The two lowest ¹S levels of charges −1, −1, +4/3 with masses 1, 1, ∞, by a spectral homotopy

Particles 1, 2 and 3 have charges −1, −1, +4/3 and masses 1, 1, ∞, and move in continuous space. The first two are identical, with spin ½. With ħ = 1,
H = p₁²/2 + p₂²/2 − 4/(3r₁) − 4/(3r₂) + 1/r₁₂,
where r₁ and r₂ are measured from particle 3.
The ¹S sector has L = 0, even parity and symmetry in the positions of 1 and 2. Its continuum starts at E∞ = −8/9, the 1s energy of the pair (1, 3). Enclose its lowest levels E₁ ≤ E₂, relative to the binding energies Bₖ = E∞ − Eₖ, taking the bound on E₃ from a homotopy.

Bounds and the final ranges are rounded outwards (lower ends down, upper ends up), but Ritz values along the path to the nearest. Gaps, shortfalls and margins come from the printed numbers, unless stated otherwise.

The start. Dropping 1/r₁₂ leaves the hydrogenic H(0), whose lowest ¹S levels are at least −1.77778 (1s²), −1.11112 (1s2s), −0.98766 (1s3s), −0.94445 (1s4s), −0.92445 (1s5s), −0.91359 (1s6s), −0.90703 (1s7s), −0.90278 (1s8s), −0.89987 (1s9s) and −0.89778 (1s10s).

The homotopy. H(t) = H(0) + t × 1/r₁₂ increases with t, so a lower bound on a level holds for all later t. Each step picks a t at which level j is still under the known bound ρ on level j + 1, and bounds level j by Temple's inequality, Eⱼ ≥ ⟨H⟩ − σ²/(ρ − ⟨H⟩), for a function of 113 terms with variance σ². It starts from H(0)'s level 10, and rounds each bound down:
t | known | ⟨H(t)⟩ | σ² | new
0.125 | E₁₀ ≥ −0.89778 | −0.897935 | 2.17e-8 | E₉ ≥ −0.89808
0.235 | E₉ ≥ −0.89808 | −0.898392 | 6.80e-8 | E₈ ≥ −0.89861
0.345 | E₈ ≥ −0.89861 | −0.899008 | 1.33e-7 | E₇ ≥ −0.89935
0.46 | E₇ ≥ −0.89935 | −0.899761 | 2.18e-7 | E₆ ≥ −0.9003
0.575 | E₆ ≥ −0.9003 | −0.900910 | 3.30e-7 | E₅ ≥ −0.90146
0.71 | E₅ ≥ −0.90146 | −0.902056 | 4.72e-7 | E₄ ≥ −0.90285
0.86 | E₄ ≥ −0.90285 | −0.903556 | 6.73e-7 | E₃ ≥ −0.90451
So the index falls from 10 to 3, and that level's Ritz value at t = 1 is −0.89672.

The lowest Ritz values along the path, in the homotopy's space of 113 terms:
t | E₁ | E₂ | E₃ | E₄ | E₅
0 | −1.77778 | −1.11111 | −0.98765 | −0.94444 | −0.92444
0.25 | −1.57920 | −1.04088 | −0.95565 | −0.92622 | −0.91270
0.5 | −1.39976 | −0.98429 | −0.92987 | −0.91158 | −0.90328
0.75 | −1.23903 | −0.94058 | −0.91026 | −0.90053 | −0.89620
1 | −1.09690 | −0.90916 | −0.89672 | −0.89302 | −0.89144

Temple and Lehmann. Take the bound on E₃ as ρ = −0.90451. No level lies between E₂ and ρ, so (H − E₂)(H + 0.90451) ≥ 0. Any ψ with ⟨H⟩ < −0.90451 and variance σ² then gives E₂ ≥ ⟨H⟩ − σ²/(−0.90451 − ⟨H⟩). Temple's bound uses the second Rayleigh–Ritz function, and Lehmann's the function that maximizes the right-hand side, among
ψ = P(Ω) exp(−1.33r₁ − 0.34r₂) + P(Ω − 2) exp(−1.5r₁ − 1.5r₂) + (1 ↔ 2),
where each P(n) is any polynomial of degree n in r₁, r₂, r₁₂ (absent for n < 0). For φ = exp(−1.33r₁ − 0.34r₂), with θᵢ the angle at particle i,
Hφ/φ ≈ −0.94225 − 0.00333/r₁ − 0.993/r₂ + 1/r₁₂,
[H, r₁₂]φ/φ ≈ −2/r₁₂ + 1.33 cos θ₁ + 0.34 cos θ₂,
so a factor 1 + 0.5r₁₂ cancels φ's pole at r₁₂ = 0. The table gives the Ritz upper bound, that function's variance, the two lower bounds, and the gap from Lehmann to Ritz.
Ω | terms | Ritz | σ² | Temple | Lehmann | gap/B₂ | seconds
1 | 4 | −0.900 | 0.0196 | – | – | – | 0.01
2 | 11 | −0.90812 | 0.00184 | −1.42 | −1.02 | 5.5 | 0.02
3 | 23 | −0.90905 | 3.37e-4 | −0.984 | −0.932 | 1.1 | 0.05
4 | 42 | −0.90915 | 2.63e-5 | −0.9149 | −0.9116 | 0.12 | 0.08
5 | 69 | −0.90916 | 4.57e-6 | −0.91015 | −0.90960 | 0.022 | 0.3
6 | 106 | −0.90916 | 1.28e-6 | −0.90944 | −0.90931 | 0.0074 | 0.6
7 | 154 | −0.909164 | 5.32e-7 | −0.90928 | −0.909221 | 0.0028 | 1
Up to Ω = 1 the Ritz value exceeds −0.90451, so no lower bound is given. Interval arithmetic certifies −0.909221 ≤ E₂ ≤ −0.909164, and the upper bound gives the scale B₂ ≈ 0.02028.

A certificate of 9 terms:
ψ = (1 − 0.14r₂² − 0.022r₂r₁₂ − 0.00067r₂⁴) exp(−1.33r₁ − 0.34r₂) + (2 + 1.1r₁₂ − 0.61r₁r₂ + 1.4r₂r₁₂ − 0.29r₁₂²) exp(−1.5r₁ − 1.5r₂) + (1 ↔ 2)
has ⟨H⟩ ≈ −0.9088 and σ² ≈ 9.83e-5. Subtracting 9.83e-5/0.00429 gives E₂ ≥ −0.932, which is 1.1 B₂ short of the upper bound. Refitting without each term in turn, with unrounded coefficients, multiplies the shortfall by 3.1, 5.3, 1.8, 1.9, 2.6, 2.4, 1.6, 2.1, 1.5.

Where the slack in E₂ is. By quadrature, each range of the larger distance holds these shares of the Ritz function's probability and variance:
max(r₁, r₂) | probability at Ω = 6 | σ² at Ω = 2 | σ² at Ω = 6
below 0.4 | < 0.1% | 16.0% | 49.0%
0.4 to 2 | 1.2% | 65.2% | 44.9%
2 to 10 | 33.7% | 15.1% | 5.2%
10 to 30 | 64.5% | 3.7% | 0.7%
above 30 | 0.6% | < 0.1% | 0.2%

Level 1. The lower bound on E₂, rounded down, now serves as ρ = −0.91, with
ψ = P(Ω) exp(−1.33r₁ − 0.95r₂) + P(Ω − 2) exp(−2.9r₁ − 2.9r₂) + (1 ↔ 2). Its first term has Hφ/φ ≈ −1.3357 − 0.00333/r₁ − 0.383/r₂ + 1/r₁₂.
Ω | terms | Ritz | σ² | Temple | Lehmann | gap/B₁ | seconds
0 | 1 | −1.038 | 0.288 | −3.3 | −3.3 | 11 | 0.01
1 | 4 | −1.0957 | 0.01104 | −1.156 | −1.138 | 0.20 | 0.01
2 | 11 | −1.0967 | 0.00330 | −1.115 | −1.1043 | 0.037 | 0.03
3 | 23 | −1.09687 | 6.09e-4 | −1.1002 | −1.0987 | 0.0088 | 0.06
4 | 42 | −1.09689 | 9.27e-5 | −1.09739 | −1.09719 | 0.0014 | 0.1
5 | 69 | −1.096896 | 1.48e-5 | −1.096976 | −1.096936 | 1.9e-4 | 0.3
6 | 106 | −1.09689708 | 1.67e-6 | −1.0969061 | −1.0969022 | 2.5e-5 | 0.8
7 | 154 | −1.09689710 | 5.03e-7 | −1.0968998 | −1.0968985 | 6.7e-6 | 2
So −1.0968985 ≤ E₁ ≤ −1.09689710, and the upper bound gives the scale B₁ ≈ 0.2080.

A certificate of 8 terms:
ψ = (1 − 0.29r₂ + 0.37r₁₂ + 0.2r₂² − 0.1r₁r₂ + 0.059r₁r₁₂ − 0.056r₁₂² + 0.0075r₂r₁₂²) exp(−1.33r₁ − 0.95r₂) + (1 ↔ 2)
has ⟨H⟩ ≈ −1.0939 and σ² ≈ 0.00255. Subtracting 0.00255/0.1839 gives E₁ ≥ −1.108, which is 0.053 B₁ short of the upper bound. Refitted without each term in turn, the shortfall grows by factors of 29, 2.5, 11, 7.0, 2.4, 1.4, 2.0, 1.1.

Uncertified moments of three trial functions for E₁, where a cusp is the mean logarithmic slope of ψ at contact:
function | Ritz, Ω = 2 | Lehmann, Ω = 2 | Ritz, Ω = 7
⟨r₁⟩ = ⟨r₂⟩ | 1.604 | 1.598 | 1.608
⟨r₁₂⟩ | 2.516 | 2.494 | 2.524
⟨1/r₁₂⟩ | 0.5311 | 0.5311 | 0.5308
cusp in r₁ (Kato's value: −4/3) | −1.321 | −1.334 | −1.333
cusp in r₁₂ (Kato's value: 0.5) | 0.383 | 0.445 | 0.499

What the starting level buys:
start at t = 0 | steps in t | E₃ ≥ | margin over E₂'s upper bound, in B₂
E₃ ≥ −0.98766 | none | −0.98766 | too low
E₄ ≥ −0.94445 | 0.34 | −0.94708 | too low
E₅ ≥ −0.92445 | 0.265, 0.53 | −0.92867 | too low
E₆ ≥ −0.91359 | 0.215, 0.425, 0.645 | −0.91879 | too low
E₇ ≥ −0.90703 | 0.185, 0.355, 0.535, 0.73 | −0.91281 | too low
E₈ ≥ −0.90278 | 0.16, 0.305, 0.455, 0.61, 0.785 | −0.90895 | 0.011
E₉ ≥ −0.89987 | 0.14, 0.265, 0.395, 0.525, 0.665, 0.825 | −0.90637 | 0.14
E₁₀ ≥ −0.89778 | 0.125, 0.235, 0.345, 0.46, 0.575, 0.71, 0.86 | −0.90451 | 0.23
For comparison, Bazley's method, which replaces 1/r₁₂ by the inverse of the matrix of r₁₂ on 10 hydrogenic states, gives E₃ ≥ −0.89731, a margin of 0.58 B₂.

What follows. Far out, the outer particle feels −1/(3r), so B = 1/(18ν²) defines an effective quantum number ν. The last 2 columns show how far each lower bound falls short of the best upper one, divided by that level's scale.
k | Bₖ | ν | H(0) | Lehmann
1 | 0.20800821 to 0.20800962 | 0.516 to 0.517 | 3.3 | 6.7e-6
2 | 0.020275 to 0.020333 | 1.652 to 1.656 | 10 | 0.0028